Casimir inequalities for a spin-(½, ½, 1, 1) Heisenberg strip with four sites and two squares per cell

Each cell n ∈ ℤ has spins aₙ, bₙ, cₙ and dₙ of lengths ½, ½, 1 and 1 (ħ = 1), and

H = Σₙ [aₙ·bₙ + 2 (aₙ·cₙ + bₙ·dₙ) + aₙ·aₙ₊₁ + bₙ·bₙ₊₁ + cₙ·dₙ].

Bound the ground-state energy per cell, e, in exact rationals by adding angular momenta.

Bounds and percentage ranges are rounded outwards (lower ends down, upper ends up), but a fraction's decimal after ≈ is rounded to the nearest. The gap and percentages come from the printed bounds.

Averaged over n, let x = ⟨aₙ·bₙ⟩, y = ⟨aₙ·cₙ + bₙ·dₙ⟩/2, z = ⟨aₙ·aₙ₊₁ + bₙ·bₙ₊₁⟩/2 and u = ⟨cₙ·dₙ⟩, so that e = x + 4y + 2z + u. A block here is two groups of spins, with one coupling inside each and one between them. The pairs in a group of total length A add up to [A(A + 1) − Σs(s + 1)]/2, and groups of lengths A ≥ B have a scalar product in [−B(A + 1), AB]. A block's lowest level, averaged over its images under the lattice's symmetries, is a linear inequality on the means, and a linear program combines these.

Single bonds give x ≥ −3/4, y ≥ −1, z ≥ −3/4 and u ≥ −2, so e ≥ −3/4 − 4 − 3/2 − 2 = −33/4 = −8.25.

Blocks of three spins:
- a₁·(b₁ + c₁) ≥ −½×(3/2 + 1), so x + y ≥ −5/4 (the last optimum had −7/4).
- a₁·(c₁ + a₂) ≥ −½×(3/2 + 1), so y + z ≥ −5/4 (was −7/4).
- d₁·(b₁ + c₁) ≥ −1×(3/2 + 1), so y + u ≥ −5/2 (was −3).
Then e = (x + y) + 2(y + z) + (y + u) ≥ −5/4 − 5/2 − 5/2 = −25/4 = −6.25. An optimal point is x = −1/2, y = −3/4, z = −1/2, u = −7/4. Such blocks of four, five or six gain nothing in x, y, z and u alone.

All two-group blocks of up to six among nine consecutive spins (ordered a₁, b₁, c₁, d₁, a₂, …), with 16 unknowns, stay at −25/4.

From above, take products of blocks in which two groups at full length are coupled to their least total spin. The projection theorem gives the moments, and a bond between blocks has their product. Periods of 1 and 2 cells were searched.
- Single spins, repeated every two cells: point a₁, d₁, b₂, c₂ up and b₁, c₁, a₂, d₂ down. Then x = −1/4, y = −1/2, z = −1/4 and u = −1, so e ≤ −15/4 = −3.75.
- Pairs, repeated every two cells: couple c₁ with a₁ to total spin ½, pointing up, so that ⟨a₁·c₁⟩ = −1, ⟨cᶻ₁⟩ = 2/3 and ⟨aᶻ₁⟩ = −1/6; likewise d₁ with b₁, pointing down; likewise c₂ with a₂, pointing down; likewise d₂ with b₂, pointing up. Then x = −1/36, y = −1, z = −1/36 and u = −4/9, so e ≤ −163/36 ≈ −4.5278.
- Up to five spins, repeated every cell: couple a₁ + d₁ (spin 3/2) with b₁ + c₁ (spin 3/2) to a singlet, so that, for example, ⟨a₁·b₁⟩ = −5/12, ⟨a₁·c₁⟩ = −5/6 and ⟨c₁·d₁⟩ = −5/3. Then x = −5/12, y = −5/6, z = 0 and u = −5/3, so e ≤ −65/12 ≈ −5.4167.

Numerically, locally translation-invariant density matrices on 9 spins certify e ≥ −5.732 (2 s for the best cluster tried), and a matrix-product state of bond dimension 32 certifies e ≤ −5.677 (0.8 s). The gap between the rational bounds −25/4 and −65/12 is 0.833, about 15% of |e| ≈ 5.677. By the numerical bounds, the rational lower bound's own error is 62 to 69% of that gap.

The matrix-product state has x = −0.249, y = −0.929, z = −0.103 and u = −1.506 (uncertified). Its excess over −25/4 is the sum of each inequality's slack times its multiplier:

inequality | slack | multiplier | product
x + y ≥ −5/4 | 0.072 | 1 | 0.072
y + z ≥ −5/4 | 0.218 | 2 | 0.436
y + u ≥ −5/2 | 0.065 | 1 | 0.065

These products, from the rounded means, add up to 0.573.

With coupling J on the x, z and u bonds, e = Jx + 4y + 2Jz + Ju. Other blocks then matter too:
- a₁·(b₁ + c₁ + a₂) ≥ −½×(2 + 1), so x + y + z ≥ −3/2.
- a₂·(a₁ + c₂ + a₃) ≥ −½×(2 + 1), so y + 2z ≥ −3/2.
- a₂·(a₁ + b₂ + c₂ + a₃) ≥ −½×(5/2 + 1), so x + y + 2z ≥ −7/4.
- a₂·(a₁ + b₂ + a₃) ≥ −½×(3/2 + 1), so x + 2z ≥ −5/4.

J | optimal x, y, z, u | e ≥
0 to 2 | −1/4, −1, −1/4, −3/2 | −4 − (9/4)J
2 to 8 | −1/4, −1/2, −1/2, −2 | −2 − (13/4)J